Choosing N-representability conditions beyond P, Q and G: 7 electrons in 7 orbitals of the radical CC1=C[C]=CC1 with its C1–C2 bond stretched to 2.50 Å

The radical C₆H₇ (SMILES CC1=C[C]=CC1, with its heavy atoms numbered from the left), with its C1–C2 bond stretched from 1.49 to 2.50 Å. Bond lengths in Å: C2–C3 1.35. We keep 7 electrons in 7 localized ROHF/6-31G* orbitals of the doublet, and freeze the other 36. Filled in the mean field: 1 = σ(C2–C3), 2 = σ(C1–C2), 3 = π(C2–C3). Half filled: 4 = sp(C4). Empty: 5 = π*(C2–C3), 6 = σ*(C1–C2), 7 = σ*(C2–C3).

H = Σ h_pq E_pq + ½ Σ (pq|rs)(E_pq E_rs − δ_qr E_ps), where E_pq = a_p†a_q + b_p†b_q, and a and b annihilate up and down electrons. Our bounds are for this finite model, defined by these rounded integrals, with h_pq = h_qp, (pq|rs) = (qp|rs) = (rs|pq) and all others zero. Repulsion integrals under 12 were replaced by their mean field. All energies are in millihartree.
h11 = −3514, h22 = −2268, h33 = −2627, h44 = −1787, h55 = −2374, h66 = −2028, h77 = −2209, h12 = −63, h14 = −87, h16 = −54, h17 = −93, h24 = −12, h26 = 503, h27 = −93, h35 = −106, h46 = 31, h47 = −115, h67 = 66
(11|11) = 759, (11|22) = 339, (11|33) = 513, (11|44) = 261, (11|55) = 510, (11|66) = 346, (11|77) = 679, (22|22) = 464, (22|33) = 297, (22|44) = 158, (22|55) = 325, (22|66) = 458, (22|77) = 342, (33|33) = 449, (33|44) = 255, (33|55) = 455, (33|66) = 295, (33|77) = 495, (44|44) = 594, (44|55) = 253, (44|66) = 160, (44|77) = 265, (55|55) = 489, (55|66) = 325, (55|77) = 517, (66|66) = 493, (66|77) = 350, (77|77) = 664
(12|12) = 16, (13|13) = 66, (15|15) = 24, (16|16) = 19, (17|17) = 142, (23|23) = 12, (25|25) = 19, (26|26) = 160, (27|27) = 16, (35|35) = 129, (37|37) = 27, (56|56) = 15, (57|57) = 40, (67|67) = 19
(11|14) = 42, (11|16) = 35, (11|26) = −129, (11|27) = 36, (11|47) = 28, (22|12) = 21, (22|14) = 21, (22|16) = −22, (22|17) = 59, (22|24) = −18, (22|26) = −35, (22|35) = 78, (22|46) = −16, (22|47) = 19, (33|14) = 18, (33|16) = 17, (33|26) = −97, (33|27) = 20, (33|47) = 17, (44|12) = −12, (44|14) = −32, (44|16) = 12, (44|17) = −24, (44|24) = 30, (44|26) = −31, (44|35) = −36, (44|46) = 33, (44|47) = −31, (55|14) = 20, (55|16) = 13, (55|26) = −116, (55|27) = 16, (55|47) = 18, (66|12) = 15, (66|14) = 21, (66|16) = −18, (66|17) = 65, (66|24) = −19, (66|35) = 78, (66|46) = −19, (66|47) = 20, (77|14) = 34, (77|16) = 29, (77|26) = −132, (77|27) = 28, (77|47) = 25
(12|16) = −15, (12|17) = 19, (12|26) = −15, (12|35) = 17, (13|25) = 18, (13|57) = 46, (14|17) = 12, (14|35) = 12, (15|37) = 25, (16|67) = 12, (17|26) = −40, (17|35) = 103, (17|47) = 15, (17|67) = 15, (23|25) = 14, (23|56) = −12, (25|56) = −16, (25|57) = 12, (26|35) = −44, (26|46) = −13, (27|67) = −15, (35|47) = 12, (35|67) = 14

How cheaply can we bound the energy E of the lowest doublet to within 0.7? The variational 2-RDM (two-electron reduced density matrix) lower bound, or bootstrap, is a semidefinite program. Its unknowns are the one- and two-body moments (expectation values), and it minimizes ⟨H⟩ under conditions that the true state meets. The moments that it finds, the minimizer, need not be those of any state. They can be taken real, and averaged over spin rotations and the changes of orbitals' signs that leave H unchanged. For an open shell, averaging over rotations makes the program smaller but the bound weaker. We start with the sum rules ⟨N⟩ = 7, ⟨E_pq N⟩ = 7⟨E_pq⟩ and ⟨S²⟩ = ¾, and with ⟨O†O⟩ ≥ 0 for every O that removes two electrons (the P condition), adds two (Q) or moves one (G). At each step we try further conditions, going on to larger ones, up to a limit, if none gains much. We shortlist them by their results, and from that list keep the cheapest that meets the target, or else the cheapest that gains at least three quarters as much as the best.

For orbital 1, say, α1 = a1†a1, β1 = b1†b1, α1′ = 1 − α1, n1 = E11, m1 = 2 − n1, q1 = n1 − 1, S1 is its spin, and z1, s1 and d1 project on zero, single and double occupation. A configuration lists the number of electrons in each orbital. The upper bound comes from a truncated configuration-interaction (CI) trial state, here multireference CISD (up to two electrons moved from 2221000, 2021020 or 2201200), at −11271.64. Its main configurations, with their weights rounded down, are 2221000 89.4%, 2021020 6.5%, 2201200 2.1%, 1211101 0.66%, 2111110 0.30%, 0221002 0.23%. We build several such states with the help of full CI, which is affordable here, and pick one with a small error. Full CI also guides the search, by showing how much is left to gain. Numbers are computed in floating point unless they are called proved. Proved bounds are rounded outwards. Unproved energies and gains can be off by 1 in their last digit, as we round them so that they add up. Working uses the printed numbers, an expectation value given without working uses the unrounded moments, and a 0 may be a small number rounded.

Step 1. P, Q and G give −11280.23, which leaves a gap of 8.59. We show a few of the moments, rounded, in units of 10⁻⁴. We mostly pick ones that differ a lot from the trial state's, or that a test below depends on.
moment | meaning | trial state | minimizer
d5 | π*(C2–C3) doubly occupied | 237 | 310
m3n5 | holes in π(C2–C3) times electrons in π*(C2–C3) | 1046 | 1346
S3·S4 | spin correlation of π(C2–C3) and sp(C4) | 0 | 149
S4·S5 | spin correlation of sp(C4) and π*(C2–C3) | 0 | 158
S4·S6 | spin correlation of sp(C4) and σ*(C1–C2) | −2 | −236
E51E73 | electrons from σ(C2–C3) to π*(C2–C3) and from π(C2–C3) to σ*(C2–C3) | 120 | −132
E52E63 | electrons from σ(C1–C2) to π*(C2–C3) and from π(C2–C3) to σ*(C1–C2) | −177 | 370
Against the trial state, the minimizer changes the terms of H that move no electrons by +15.1. Among the others, it saves most on moving two electrons from σ(C2–C3) and π(C2–C3) to π*(C2–C3) and σ*(C2–C3) (−3.1), then two electrons from σ(C1–C2) and π(C2–C3) to π*(C2–C3) and σ*(C1–C2) (−2.9), then a pair from π(C2–C3) to π*(C2–C3) (−2.7).

Erdahl's T2 condition is ⟨O†O + OO†⟩ ≥ 0 for any sum O of products of a creator followed by two annihilators. The three-body terms cancel. The negative eigenvalues of the whole T2 matrix, over spin orbitals, add up to −16292 in those units, with most weight on products of the orbitals 6†46 (5%), 4†26 (4%), 3†26 (4%) and 6†35 (3%).

To find the numbered tests, we scan thousands of simple inequalities at the minimizer, and pick a few that it breaks, favouring short ones with a large estimated gain. For contrast, we sometimes add one that it meets.

(1) An odd number of electrons in π(C2–C3), sp(C4) and π*(C2–C3) leaves a net spin. With Y = m3 − q4 − n5 and T = S3 − S4 + S5, Y + 2Tz is odd, so its square is at least 1, and averaging over rotations gives 3Y² + 4T² ≥ 3.
⟨Y²⟩ = ⟨1 + m3 + n5 + 2 z3 − s4 + 2 d5 − 2 m3q4 − 2 m3n5 + 2 q4n5⟩ = 10000 + 777 + 732 + 2(300) − 9895 + 2(310) − 2(102) − 2(1346) + 2(54) = 46
⟨T²⟩ = ⟨¾ s3 + ¾ s4 + ¾ s5 − 2 S3·S4 + 2 S3·S5 − 2 S4·S5⟩ = ¾(178) + ¾(9895) + ¾(113) − 2(149) + 2(−54) − 2(158) = 6917.5
⟨3Y² + 4T² − 3⟩ = 3(46) + 4(6917.5) − 30000 = −2192, which is impossible. The trial state gives 197.

(2) W = S3·S5 − 3 S4·S5 vanishes unless π*(C2–C3) has an unpaired electron. If only orbital 3 has one too, W ≥ −¾, and if only 4 has, W ≥ −¾. If both have, W is −½ in the quartet and ½ ± ½√13 in the doublets. So, rounding down, W ≥ −(11/8) s5.
⟨(11/8) s5 + S3·S5 − 3 S4·S5⟩ = (11/8)(113) + (−54) − 3(158) ≈ −373, which is impossible. The trial state gives 84. Mixing in 373/457 ≈ 82% of the trial state would repair it, so alone it can close at most that much of the gap.

(3) Let T = S3 + S5, the spin of π(C2–C3) and π*(C2–C3), and R = S − T. They must couple to spin ½, so T·S = ½(S² + T² − R²) is 0 if T² = 0, and otherwise has these ranges: T² = ¾, −¼ to ¾; T² = 2, −½ to 1. So T² − T·S ≥ 0.
⟨T·R⟩ = ⟨S1·S3 + S2·S3 + S3·S4 + S3·S6 + S3·S7 + S1·S5 + S2·S5 + S4·S5 + S5·S6 + S5·S7⟩ = −47 + 18 + 149 + (−2) + 27 + 34 + 5 + 158 + (−4) + (−50) = 288
With T·S = T² + T·R, ⟨T² − T·S⟩ = ⟨−T·R⟩ = −288, which is impossible. The trial state gives 36.

T2′ extends T2 by letting each of its two squares add its own single annihilators, on any of the same orbitals, to O. Braces limit O to some orbitals. Three sets in braces give the orbitals for each of O's three factors. Doublet or quartet limits O to that spin. We can ask that a few orbitals have a positive reduced density matrix, with only the electron numbers and spins that the other orbitals can complete. Its higher moments are new unknowns, shared with any other condition on those orbitals.
A condition's cost is its number of Lagrange multipliers: one for an equation or inequality, and r(r + 1)/2 for each spin block with r rows, which makes 3724 for P, Q and G. Its least eigenvalue is that of its matrix at the current minimizer, in the moments' units, with a row for each distinct product of operators. Its gain is the rise in the bound when we add it and solve again. A density matrix has a row for each allowed state. Higher moments are chosen to make the least eigenvalue as large as possible, even where kept conditions share them.
To search for good orbitals for a type of condition, we estimate the gains of many choices, solve with up to three of the most promising, and list the best. Other candidates may just take the orbitals of a numbered test. In all we solve with 17 conditions, and list 11.
condition | cost | least eigenvalue | gain
(3) alone | 1 | – | 0.44
(2) alone | 1 | – | 0.18
(1) alone | 1 | – | 0.38
(3) for every choice of orbitals | 21 | – | 0.59
quartet T2 on {1,4,7} | 45 | −56 | 0.45
density matrix of {3,4,5} | 105 | −18 | 0.59
(1) for every choice of orbitals | 105 | – | 0.52
density matrix of {1,4,7} | 105 | −3.5 | 0.73
density matrices of {1,4,6}, {1,4,7} and {3,4,5} | 315 | −18 | 1.38
doublet T2 on {2,4,6}†{2,3}{3,5,6} | 561 | −189 | 1.53
T2′ on {2,3,5}†{2,5,6}{2,5,6} | 675 | −123 | 1.26
We keep the density matrices of {1,4,6}, {1,4,7} and {3,4,5}, and the gap falls to 7.21.

Step 2.
moment | meaning | trial state | minimizer
m2n5 | holes in σ(C1–C2) times electrons in π*(C2–C3) | 126 | 491
m3n5 | holes in π(C2–C3) times electrons in π*(C2–C3) | 1046 | 1299
n5n6 | electrons in π*(C2–C3) times electrons in σ*(C1–C2) | 121 | 443
S1·S5 | spin correlation of σ(C2–C3) and π*(C2–C3) | 18 | 33
E52E63 | electrons from σ(C1–C2) to π*(C2–C3) and from π(C2–C3) to σ*(C1–C2) | −177 | 333

T1 is like T2, but for products of three annihilators. The negative eigenvalues of T1 add up to −2723, led by 256 (10%), 235 (7%), 236 (6%) and 246 (6%). Those of T2 add up to −12348, led by 3†26 (5%), 6†35 (4%), 5†26 (4%) and 2†26 (3%).

(4) The spin of π*(C2–C3) can couple to σ(C2–C3) only while that holds one electron, and S1·S5 is −¾ in a singlet and ¼ in a triplet. So S1·S5 ≤ ¼ s1.
⟨¼ s1 − S1·S5⟩ = ¼(67) − 33 = −16.25, which is impossible. The trial state gives 2.9. So alone it can close at most 16.25/19.15 ≈ 85% of the gap.

(5) Let T = S2 + S4 + S6, the spin of σ(C1–C2), sp(C4) and σ*(C1–C2), and X = s4 − s2 − s6. If just 4 is singly occupied, X = 1 and a spin is left over, so T² ≥ ¾. Otherwise X ≤ 0. So T² ≥ ¾X.
⟨T² − ¾X⟩ = ⟨(3/2) s2 + (3/2) s6 + 2 S2·S4 + 2 S2·S6 + 2 S4·S6⟩ = (3/2)(53) + (3/2)(62) + 2(−10) + 2(−23) + 2(−35) = 36.5, so it holds. The trial state gives 109.

(6) This tests the amplitude for moving a pair from σ(C1–C2) to σ*(C1–C2) with the T1 operators u = a3b3a5, v = a2b2a5 and w = a5a6b6, writing (u,v) for ⟨u†v + vu†⟩.
(u,u) = ⟨α3β3α5 + α3′β3′α5′⟩ = ⟨½ n5 + z3 − ½ m3n5⟩ = ½(714) + 293 − ½(1299) = 0.5
(v,v) = ⟨α2β2α5 + α2′β2′α5′⟩ = ⟨½ n5 + z2 − ½ m2n5⟩ = ½(714) + 747 − ½(491) = 858.5
(w,w) = ⟨α5α6β6 + α5′α6′β6′⟩ = ⟨1 − ½ n5 − n6 + d6 + ½ n5n6⟩ = 10000 − ½(714) − 1566 + 752 + ½(443) = 9050.5
(u,v) = ⟨a3†b3†b2a2⟩ = ⟨½ E32²⟩ = ½(−62) = −31
(u,w) = ⟨a6†b6†b3a3⟩ = ⟨½ E63²⟩ = ½(857) = 428.5
(v,w) = ⟨a6†b6†b2a2⟩ = ⟨½ E62²⟩ = ½(−5096) = −2548
For O = 8u − 3v − w, (O,O) = 64(0.5) + 9(858.5) + 9050.5 − 48(−31) − 16(428.5) + 6(−2548) = −3847, which is impossible. The trial state gives 1678.

We solve with 17 conditions, and list 9.
condition | cost | least eigenvalue | gain
(4) alone | 1 | – | 0.13
(6) with any coefficients | 6 | −59 | 0.28
T1 on {2,4,6} | 37 | −37 | 0.13
doublet T2 on {2,6}†{2,6}{3,5} | 136 | −126 | 0.85
T2 on {2,6}†{2,6}{3,5} | 172 | −126 | 0.85
density matrices of {2,3,5} and {2,3,6} | 210 | −7.0 | 0.87
T1 on {2,3,5,6} | 220 | −88 | 1.45
quartet T2 on {2,3,5,6} | 300 | −80 | 0.86
doublet T2 on {2,4,6}†{2,3}{3,5,6} | 561 | −125 | 0.87
We keep T1 on {2,3,5,6}, and the gap falls to 5.76.

Step 3.
moment | meaning | trial state | minimizer
d7 | σ*(C2–C3) doubly occupied | 29 | 46
z1 | σ(C2–C3) empty | 29 | 46
S2·S4 | spin correlation of σ(C1–C2) and sp(C4) | 2 | 41
S4·S6 | spin correlation of sp(C4) and σ*(C1–C2) | −2 | −54
E51E73 | electrons from σ(C2–C3) to π*(C2–C3) and from π(C2–C3) to σ*(C2–C3) | 120 | −148

The negative eigenvalues of T1 add up to −1800, led by 246 (10%), 147 (6%), 157 (6%) and 256 (6%). Those of T2 add up to −7790, led by 6†26 (3%), 2†26 (3%), 4†26 (3%) and 2†15 (3%).

(7) W = S1·S3 − 3 S1·S5 vanishes unless σ(C2–C3) has an unpaired electron. If only orbital 3 has one too, W ≥ −¾, and if only 5 has, W ≥ −¾. If both have, W is −½ in the quartet and ½ ± ½√13 in the doublets. So, rounding down, W ≥ −(11/8) s1.
⟨(11/8) s1 + S1·S3 − 3 S1·S5⟩ = (11/8)(74) + (−51) − 3(33) ≈ −48, which is impossible. The trial state gives 29.

(8) The spin of σ*(C2–C3) can't pair fully with σ(C2–C3) and π*(C2–C3) at once. They have spin j ≤ 1, and its product with a spin ½ is at least −(j + 1)/2. So S7·(S1 + S5) ≥ −s7.
⟨s7 + S1·S7 + S5·S7⟩ = 74 + (−42) + (−53) = −21, which is impossible. The trial state gives 7. So alone it can close at most 21/28 ≈ 75% of the gap.

We solve with 34 conditions, and list 12. From a long list like this one we also drop some at random, but never the best of all.
condition | cost | least eigenvalue | gain
(8) alone | 1 | – | 0.14
density matrix of {1,5,7} | 105 | −1.9 | 0.55
density matrix of {1,3,5} | 105 | −1.9 | 0.10
density matrices of {2,3,5} and {2,3,6} | 210 | −1.0 | 0.12
(7) for every choice of orbitals | 210 | – | 0.11
T1 on {1,3,5,7} | 220 | −19 | 0.37
T2′ on {1,5,7} | 606 | −23 | 0.25
T1 on {1,2,4,6,7} | 875 | −66 | 1.17
density matrices of {1,2,5,7} and {1,2,6,7} | 1886 | −0.91 | 1.69
T1 on {1,2,3,5,6,7} | 2695 | −37 | 2.12
T2 on {1,2,4,6,7}†{1,2,6}{1,2,6,7} | 3315 | −81 | 0.95
quartet T2 on {1,2,3,5,6,7} | 4095 | −35 | 1.73
The last addition has cut the gain of the density matrices of {2,3,5} and {2,3,6} from 0.87 to 0.12. We keep the density matrices of {1,2,5,7} and {1,2,6,7}, and the gap falls to 4.07.

Step 4.
moment | meaning | trial state | minimizer
z2 | σ(C1–C2) empty | 685 | 721
S2·S4 | spin correlation of σ(C1–C2) and sp(C4) | 2 | 57
S4·S6 | spin correlation of sp(C4) and σ*(C1–C2) | −2 | −48
E42 | an electron from σ(C1–C2) to sp(C4) | −32 | −142
E62E53 | electrons from σ(C1–C2) to σ*(C1–C2) and from π(C2–C3) to π*(C2–C3) | 1044 | 1308
Against the trial state, the minimizer changes the terms of H that move no electrons by +7.9. Among the others, it saves most on moving two electrons from σ(C1–C2) and π(C2–C3) to π*(C2–C3) and σ*(C1–C2) (−2.3), then a pair from σ(C2–C3) to σ*(C2–C3) (−1.5), then a pair from σ(C1–C2) to σ*(C1–C2) (−1.2).

The negative eigenvalues of T1 add up to −1173, led by 246 (13%), 256 (11%), 137 (7%) and 345 (6%). Those of T2 add up to −4539, led by 4†26 (5%), 3†26 (4%), 2†24 (4%) and 6†26 (3%).

(9) This tests the spins and occupations of σ(C1–C2), sp(C4) and σ*(C1–C2) with the T1 operators u = a2b4a6, v = b2a4a6, w = a2a4b4 and x = a4b4a6.
(u,u) = ⟨α2β4α6 + α2′β4′α6′⟩ = ⟨¼ m2 + ¼ n6 − ¼ m2q4 − ¼ m2n6 + ¼ q4n6 − ⅓ S2·S4 + ⅓ S2·S6 − ⅓ S4·S6⟩ = 3
(v,v) = ⟨β2α4α6 + β2′α4′α6′⟩ = ⟨¼ m2 + ¼ n6 − ¼ m2q4 − ¼ m2n6 + ¼ q4n6 − ⅓ S2·S4 − ⅓ S2·S6 + ⅓ S4·S6⟩ = −5, which is already impossible
(w,w) = ⟨α2α4β4 + α2′α4′β4′⟩ = ⟨½ + ½ q4 − ½ s4 − ½ m2q4⟩ = 16
(x,x) = ⟨α4β4α6 + α4′β4′α6′⟩ = ⟨½ − ½ q4 − ½ s4 + ½ q4n6⟩ = 8
(u,v) = ⟨−a2†b4†b2a4⟩ = ⟨⅔ S2·S4⟩ = 38
(u,w) = ⟨a6†a4α2′ − a6†a4β4⟩ = ⟨−½ E64 + ½ E64m4 + ⅙ E64m2 + ⅙ E62E24⟩ = 27
(u,x) = ⟨−a4†a2 + a4†a2β4 + a4†a2α6⟩ = ⟨−½ E42 + ½ E42n4 + ⅙ E42n6 − ⅙ E62E46⟩ = −4
(v,w) = ⟨−a6†b2†b4a2⟩ = ⟨⅙ E64m2 − ⅓ E62E24⟩ = 1
(v,x) = ⟨b4†b2 − b4†b2α4 − b4†b2α6⟩ = ⟨½ E42 − ½ E42n4 − ⅓ E42n6 − ⅙ E62E46⟩ = −28
(w,x) = ⟨−a6†a2 + a6†a2α4 + a6†a2β4⟩ = ⟨½ E62q4⟩ = −5
For O = 2u − 2v − w − x, (O,O) = 4(3) + 4(−5) + 16 + 8 − 8(38) − 4(27) − 4(−4) + 4(1) + 4(−28) + 2(−5) = −498, which is impossible. The trial state gives 108. So alone it can close at most 498/606 ≈ 82% of the gap.

(10) The spin of sp(C4) can couple to σ(C1–C2) only while that holds one electron. So S2·S4 ≤ ¼ s2.
⟨¼ s2 − S2·S4⟩ = ¼(74) − 57 = −38.5, which is impossible. The trial state gives 12.8. So alone it can close at most 38.5/51.3 ≈ 75% of the gap.

We solve with 14 conditions, and list 9.
condition | cost | least eigenvalue | gain
(9) alone | 1 | – | 0.07
(10) alone | 1 | – | 0.05
T1 on {2,4,6} | 37 | −51 | 0.18
density matrix of {1,2,4,6} | 943 | −1.7 | 0.74
T1 on {1,2,3,5,6,7} | 2695 | −17 | 0.85
doublet T2 on {2,3,4,5,6}†{4,6}{2,3,4,5,6} | 3240 | −67 | 0.34
all of T1 | 6958 | −83 | 1.82
T2 on {2,3,4,5,6}†{2,4,5,6}{3,4,5,6} | 7945 | −92 | 0.60
T2′ on {1,2,3,5,7} | 10455 | −22 | 0.60
We keep all of T1, and the gap falls to 2.25.

Step 5.
moment | meaning | trial state | minimizer
m3 | holes in π(C2–C3) | 581 | 629
n6 | electrons in σ*(C1–C2) | 1432 | 1486
m2n5 | holes in σ(C1–C2) times electrons in π*(C2–C3) | 126 | 80
E51E73 | electrons from σ(C2–C3) to π*(C2–C3) and from π(C2–C3) to σ*(C2–C3) | 120 | 67
E62E53 | electrons from σ(C1–C2) to σ*(C1–C2) and from π(C2–C3) to π*(C2–C3) | 1044 | 1239

The whole T1 matrix has hardly any negative part. The negative eigenvalues of T2 add up to −468, led by 6†26 (10%), 2†26 (8%), 4†26 (6%) and 5†35 (5%).

We solve with 7 conditions, and list 6.
condition | cost | least eigenvalue | gain
density matrices of {1,2,3}, {1,2,4}, {1,3,4} and {2,4,6} | 420 | −1.5 | 0.09
density matrix of {1,2,4,6} | 943 | −0.44 | 0.18
T1 on {1,2,3,5,6,7} | 2695 | 0.14 | 0.00
quartet T2 on {1,2,4,5,6,7}†{1,3,4,5,6,7}{2,3,4,5,6,7} | 8001 | −2.4 | 0.11
quartet T2 | 10878 | −2.9 | 0.15
T2′ on {1,2,3,5,6,7}†{1,2,3,5,6}{2,3,5,6,7} | 27531 | −20 | 0.38
We keep T2′ on {1,2,3,5,6,7}†{1,2,3,5,6}{2,3,5,6,7}, and the gap falls to 1.87.

Step 6.
moment | meaning | trial state | minimizer
m3 | holes in π(C2–C3) | 581 | 612
n5 | electrons in π*(C2–C3) | 582 | 609
S4·S7 | spin correlation of sp(C4) and σ*(C2–C3) | 0 | −7
E62E53 | electrons from σ(C1–C2) to σ*(C1–C2) and from π(C2–C3) to π*(C2–C3) | 1044 | 1177
E71E53 | electrons from σ(C2–C3) to σ*(C2–C3) and from π(C2–C3) to π*(C2–C3) | −1521 | −1571

The negative eigenvalues of T2 add up to −238, led by 6†26 (13%), 2†26 (9%), 4†26 (7%) and 5†35 (5%).

We solve with 4 conditions, and list 3.
condition | cost | least eigenvalue | gain
density matrix of {1,2,4,6} | 943 | −0.33 | 0.14
quartet T2 | 10878 | −1.6 | 0.08
doublet T2 | 58996 | −22 | 0.64
We keep doublet T2, and the gap falls to 1.23.

We stop here, as the conditions have grown too costly.

These six additions cost 95906, and fall short of the target. Leaving out each addition in turn would lose 0.02, 0.00, 0.02, 0.03, 0.02 and 0.64. For comparison, P, Q and G would leave 2.41 with all of T1 at a cost of 6958, or 0.63 with all of T2′ at a cost of 74781.

For the member of the multiplet with Sz = S, which S₊ annihilates, instead of the average over rotations, P, Q and G alone would cost 10675 and leave an energy gap of 6.31.

For the conditions that we kept, the Lagrange multipliers write H as a constant plus terms with nonnegative expectation values (a sum-of-squares certificate, too long to print). Rounding them and the trial state, checking in exact arithmetic and rounding the result outwards proves −11272.87 ≤ E ≤ −11271.63.
Evaluating the certificate in the trial state shows where the remaining gap is, rounded so as to add up: 0.03 in P, 0.03 in Q, 0.33 in G, 0.05 in the density matrices of {1,4,6}, {1,4,7} and {3,4,5}, 0.02 in the density matrices of {1,2,5,7} and {1,2,6,7}, 0.04 in all of T1, 0.07 in T2′ on {1,2,3,5,6,7}†{1,2,3,5,6}{2,3,5,6,7} and 0.66 in doublet T2. The other condition has under 0.01. Full CI gives −11271.88, so 0.24 of the gap is the trial state's own error.